Choosing moments to bound the energy of a seven-site cluster with 10 bonds in the attractive Hubbard model

The seven sites have one orbital each, and the 10 bonds are 1–2–3–4–5–6, 1–6, 1–7, 2–5, 3–6 and 4–7. The Hamiltonian is H = −t Σ hᵢⱼ + U Σ nᵢ↑nᵢ↓, where hᵢⱼ = Σσ (c†ᵢσ cⱼσ + h.c.) hops along a bond. Here t = 1 and U = −2, so energies are in units of t.

E₀ is the lowest energy of this finite lattice model with five electrons. Which of nine families of constraints raise a lower bound on it most cheaply?

Bounds are rounded outwards (lower ones down, upper ones up). Unless stated otherwise, gaps and percentages come from the printed numbers.

The one-electron levels are −2.903, −0.806, −0.732, 0 (twice), 1.709 and 2.732, so five free electrons leave an open shell, with one in the orbital at −0.732, at a total of −8.15. With the interaction, the best determinant found gives E₀ ≤ −10.1456, and a Lanczos vector of spin 1/2 over 735 determinants gives E₀ ≤ −10.3724. Their difference, 0.2268, serves as the correlation energy.

A ground state chosen with total Sᶻ = ½ makes the matrix ⟨A†B⟩ positive semidefinite for A, B in any list of operators, and has ⟨A†(Σnᵢ − 5)⟩ = ⟨A†(Sᶻ − ½)⟩ = 0, so the least ⟨H⟩ under these conditions is a lower bound. The first list has 1, cᵢσ, nᵢ, nᵢ↑nᵢ↓, cᵢ↑cᵢ↓, the spins Sᵢ and their adjoints. Operators that lead to an impossible sector are set to annihilate the state. Averaging over the eight permutations of the sites that preserve H leaves 91 unknown moments, and the bound is −12.1507, which up to rounding is the free value plus U for two pairs. No state has the optimal moments found. They make site 7 empty, single and double with probabilities p₀ = 0.374, p₁ = 0.000 and p₂ = 0.626, for which Cauchy–Schwarz limits √(⟨h₁₇⟩² + ⟨h₄₇⟩²) to √(8p₁)(√p₀ + √p₂) = 0.00, yet they have √(1.279² + 1.279²) = 1.81.

At site 1 the equations of motion are
  [c₁↑, H] = −c₂↑ − c₆↑ − c₇↑ − 2n₁↓c₁↑,
  [n₁↓c₁↑, H] = −2n₁↓c₁↑ − (n₁↓c₂↑ − S⁻₁c₂↓ + c†₂↓c₁↑c₁↓) − (n₁↓c₆↑ − S⁻₁c₆↓ + c†₆↓c₁↑c₁↓) − (n₁↓c₇↑ − S⁻₁c₇↓ + c†₇↓c₁↑c₁↓).
They suggest some of these nine candidates, each taken together with adjoints, spin-rotated images and i ↔ j:
- Hubbard operators: nᵢ↓cᵢ↑ on the 7 sites
- bond hops: c†ᵢσ cⱼσ′ on the 10 bonds
- charge-dressed electrons: nᵢcⱼ↑ on the 10 bonds
- pair-dressed holes: c†ⱼ↓cᵢ↑cᵢ↓ on the 10 bonds
- assisted hops: Σσ (nᵢ,−σ − ½)c†ᵢσ cⱼσ on the 10 bonds
- spin-dressed Hubbard operators: Sᶻᵢ(nⱼ↓ − ½)cⱼ↑ + S⁻ᵢ(nⱼ↑ − ½)cⱼ↓ on the 10 bonds
- distant charge dressings: nᵢcₖ↑ on the 11 pairs i, k two bonds apart
- distant pair dressings: c†ₖ↓cᵢ↑cᵢ↓ on the 11 pairs i, k two bonds apart
- three-site density matrices: ρ ⪰ 0 on the 19 connected triples

Each round tries every candidate left. The table gives the share of the remaining gap that it closes, and in brackets the moments that it adds. Of those that close at least 2% and a third of the round's largest share, the best per added moment is kept. A row ends when its family is kept. We stop after six rounds. Figures for sets whose bounds aren't printed use unrounded values.

candidate | round 1 | round 2 | round 3 | round 4 | round 5 | round 6
Hubbard operators | 72% (36)
bond hops | 43% (169) | 0% (159) | 7% (133) | 0.1% (109) | 2% (109) | 0% (102)
charge-dressed electrons | 0% (118) | 18% (140) | 29% (134)
pair-dressed holes | 0% (105) | 8% (133) | 16% (223) | 42% (248) | 50% (166)
assisted hops | 22% (152) | 0% (132) | 0.2% (120) | 0% (113) | 0.2% (113) | 0% (101)
spin-dressed Hubbard operators | 5% (146) | 1% (149) | 1% (287) | 1% (358) | 4% (451) | 4% (501)
distant charge dressings | 0% (150) | 32% (164)
distant pair dressings | 0% (133) | 31% (167) | 49% (232) | 60% (285)
three-site density matrices | 60% (654) | 47% (618) | 33% (590) | 37% (511) | 30% (464) | 18% (424)

round | added | moments | largest block | seconds for the kept set | E₀ ≥ | gap/correlation energy
1 | Hubbard operators | 127 | 8 | 0.06 | −10.8616 | 216%
2 | distant charge dressings | 291 | 12 | 0.2 | −10.7048 | 147%
3 | charge-dressed electrons | 425 | 15 | 0.3 | −10.6100 | 105%
4 | distant pair dressings | 710 | 21 | 0.8 | −10.4676 | 42%
5 | pair-dressed holes | 876 | 27 | 1.6 | −10.4202 | 21%
6 | three-site density matrices | 1300 | 27 | 3.3 | −10.4117 | 17%

The distant charge dressings work together with the Hubbard operators: they raise the bound by under 0.001 in round 1, but by 0.1568 in round 2. Once the Hubbard operators are in, the gain from three-site density matrices falls from 1.060 to 0.228. Leaving one family out of the final set multiplies its gap by 2.9 (Hubbard operators), 2.1 (distant charge dressings), 2.1 (charge-dressed electrons), 2.5 (distant pair dressings), 1.69 (pair-dressed holes) and 1.22 (three-site density matrices).

Here are some uncertified moments of the optima found, beside the symmetry-averaged trial state's. Spin correlations are left out where the energy needn't fix them yet.

moment | round 1 | round 2 | round 6 | trial state
⟨n₁⟩ | 0.935 | 0.935 | 0.960 | 0.786
⟨n₂⟩ | 0.540 | 0.542 | 0.500 | 0.512
⟨n₇⟩ | 0.971 | 0.961 | 1.080 | 1.381
⟨n₁↑n₁↓⟩ | 0.307 | 0.298 | 0.273 | 0.163
⟨n₂↑n₂↓⟩ | 0.158 | 0.150 | 0.108 | 0.108
⟨n₇↑n₇↓⟩ | 0.327 | 0.328 | 0.354 | 0.518
⟨h₁₂⟩ | 0.743 | 0.744 | 0.733 | 0.630
⟨h₁₇⟩ | 1.048 | 1.023 | 1.052 | 1.147
⟨h₂₃⟩ | 0.661 | 0.659 | 0.677 | 0.751
⟨S₁·S₂⟩ | – | – | −0.045 | −0.027
⟨S₁·S₇⟩ | – | – | −0.072 | −0.083
⟨S₂·S₃⟩ | – | – | −0.041 | −0.047

The mean occupations per one-electron orbital, each rounded on its own, are:

level | round 1 | round 2 | round 6 | trial state
−2.903 | 1.963 | 1.952 | 1.953 | 1.953
−0.806 | 1.423 | 1.411 | 1.548 | 1.908
−0.732 | 1.267 | 1.275 | 1.304 | 0.983
0.000 | 0.157 | 0.161 | 0.063 | 0.048
1.709 | 0.030 | 0.034 | 0.055 | 0.050
2.732 | 0.004 | 0.008 | 0.013 | 0.009

With the multipliers checked in interval arithmetic, the families kept give −10.4117 ≤ E₀ ≤ −10.3724. For other values of U, here is the bracket with the first list and Hubbard operators, and the share of it that one more family closes.

U | −8 | 1 | 2 | 4 | 8 | 16
E₀ ≤ | −20.143 | −7.309 | −6.646 | −5.800 | −5.170 | −4.752
E₀ ≥ | −21.614 | −7.509 | −7.193 | −6.877 | −6.537 | −6.225
bond hops | 0% | 1% | 1% | 1% | 1% | 2%
charge-dressed electrons | 30% | 29% | 15% | 17% | 19% | 21%
pair-dressed holes | 14% | 8% | 3% | 2% | 2% | 2%
assisted hops | 7% | 1% | 6% | 10% | 16% | 24%
spin-dressed Hubbard operators | 4% | 12% | 9% | 14% | 21% | 31%
distant charge dressings | 26% | 32% | 16% | 12% | 10% | 8%
distant pair dressings | 22% | 26% | 9% | 6% | 6% | 3%
three-site density matrices | 53% | 56% | 48% | 41% | 44% | 46%